Stability against breakup of a biexciton with hole mass 1 and electron mass 10

Four point charges move in continuous three-dimensional space, with H = Σ pᵢ²/2mᵢ + Σᵢ<ⱼ qᵢqⱼ/rᵢⱼ and ħ = 1. Particles 1 to 4 have charges −1, −1, +1, +1 and masses 10, 10, 1, 1. E is the bottom of the spectrum, at zero total momentum, with identical particles symmetric in space. Labels such as 13 name groups of particles. Is there a bound state, and by how much?

All bounds are rounded outwards (lower ones down, upper ones up), with T and the required −V rounded up. Percentages come from the printed numbers and, except the first trial function's, are rounded down.

By the HVZ theorem the continuum starts at the lowest breakup into two fragments. A trial energy proves binding only against lower bounds on those. A fragment with no attraction counts as 0, and a pair with attraction −g/r and ν = 1/mᵢ + 1/mⱼ has −g²/(2ν). Triples are bounded below by a verified local energy (Barta) or by their pairs. Upper bounds come from Gaussians or from their own breakups. Rounded outwards:
13, 14, 23, 24: g = 1, ν = 1.1, energy [−0.45455, −0.45454]
123, 124: [−0.50327, −0.50179], at least 10% below its pair 13
134, 234: [−0.47997, −0.47748], at least 5.0% below its pair 13

The breakups, up to symmetry, are:
fragments | their charges | energy
13 + 24 | 0, 0 | [−0.90910, −0.90908]
123 + 4 | −1, +1 | [−0.50327, −0.50179]
134 + 2 | +1, −1 | [−0.47997, −0.47748]
12 + 34 | −2, +2 | 0
The lowest is 13 + 24.

A first trial function is exp(−Σ aᵢⱼrᵢⱼ²), with a₁₃ = a₁₄ = a₂₃ = a₂₄ = 0.10 and the rest zero. Its kinetic energy is (3/2)Σaν ≈ (3/2)(4 × 0.10 × 1.1) ≈ 0.660. Each ⟨1/r⟩ is √(8/(πΩ)), where Ω is the pair's resistance in a network of conductances aᵢⱼ: Ω₁₂ = 10.00, Ω₁₃ = Ω₁₄ = Ω₂₃ = Ω₂₄ = 7.500, Ω₃₄ = 10.00. The potential energy is 0.5046 − 4 × 0.5827 + 0.5046 ≈ −1.322. The total, about −0.662, is 27% short of −0.90910.

Sums of such Gaussians, symmetrized and with every aᵢⱼ locally optimized as a random search adds terms, under a growing cap on their widths, give in ball arithmetic the upper bounds U. Margins are relative, and rounded down.
Gaussians | U | margin below −0.90910 | seconds
1 | −0.852 | −6.29% | 0.03
3 | −0.944 | 3.83% | 0.1
8 | −0.972 | 6.91% | 0.4
20 | −0.97893 | 7.68% | 1.3
60 | −0.97979 | 7.77% | 3.5
200 | −0.97983 | 7.78% | 17

U first passes −0.90910 with three Gaussians. The system is bound, by at least 0.0707. A separate comparison with the clamped-nuclei curve of H₂ gives E ≥ −1.0363, so the binding energy is at most 0.128.

In the last trial state (⟨1/r⟩ is rounded so as to raise the energy, and ⟨r⟩ is uncertified):
pairs | qᵢqⱼ | ⟨1/r⟩ | ⟨r⟩ | ⟨r⟩ of the pair alone
12 | +1 | 0.51242 | 2.27 | –
13, 14, 23, 24 | −1 | 0.73228 | 2.05 | 1.65
34 | +1 | 0.45706 | 2.82 | –
Its potential energy is thus V ≤ −1.9596, and its kinetic energy is found to be T ≤ 0.58387/m₁ + 0.58387/m₂ + 0.43154/m₃ + 0.43154/m₄. For other masses the same state, best dilated, gives E ≤ −V²/(4T). That proves binding if it's below each breakup whose fragments don't have opposite charges, since a 1/r tail binds any that do. For example:
change | T | E ≤ | those breakups ≥ | verdict
m₁ × 0.8 | 0.99446 | −0.9653 | −0.8990 (13 + 24) | bound
m₁ × 1.25 | 0.96818 | −0.9915 | −0.9176 (13 + 24) | bound
m₃ × 0.8 | 1.0878 | −0.8825 | −0.8250 (13 + 24) | bound
m₃ × 1.25 | 0.89355 | −1.0743 | −1.0102 (13 + 24) | bound
m₁ and m₂ × 0.8 | 1.0091 | −0.9513 | −0.8889 (13 + 24) | bound
m₁ and m₂ × 1.25 | 0.95650 | −1.0036 | −0.9260 (13 + 24) | bound
m₃ and m₄ × 0.8 | 1.1957 | −0.8028 | −0.7408 (13 + 24) | bound
m₃ and m₄ × 1.25 | 0.80724 | −1.1892 | −1.1112 (13 + 24) | bound
At the original masses it's enough that −V ≥ 1.8877 > √(4 × 0.97986 × 0.90910). The repulsions add up to at most 0.9695 and can only raise thresholds, so they could all be 7.4% stronger.

Suppose that only one level of the trial state's symmetry lay below ρ = −0.90910, which isn't proved. With the state's variance of 0.00708 and ρ − U ≥ 0.0707, Temple's inequality would give E ≥ −0.97983588 − 0.00708/0.0707 ≥ −1.080, no better than −1.0363. A further calculation, which weights the residual by the inverse kinetic energy (Lehmann and Goerisch), would give −0.9798616. Without the hypothesis, this shows only that some level lies between that value and ρ.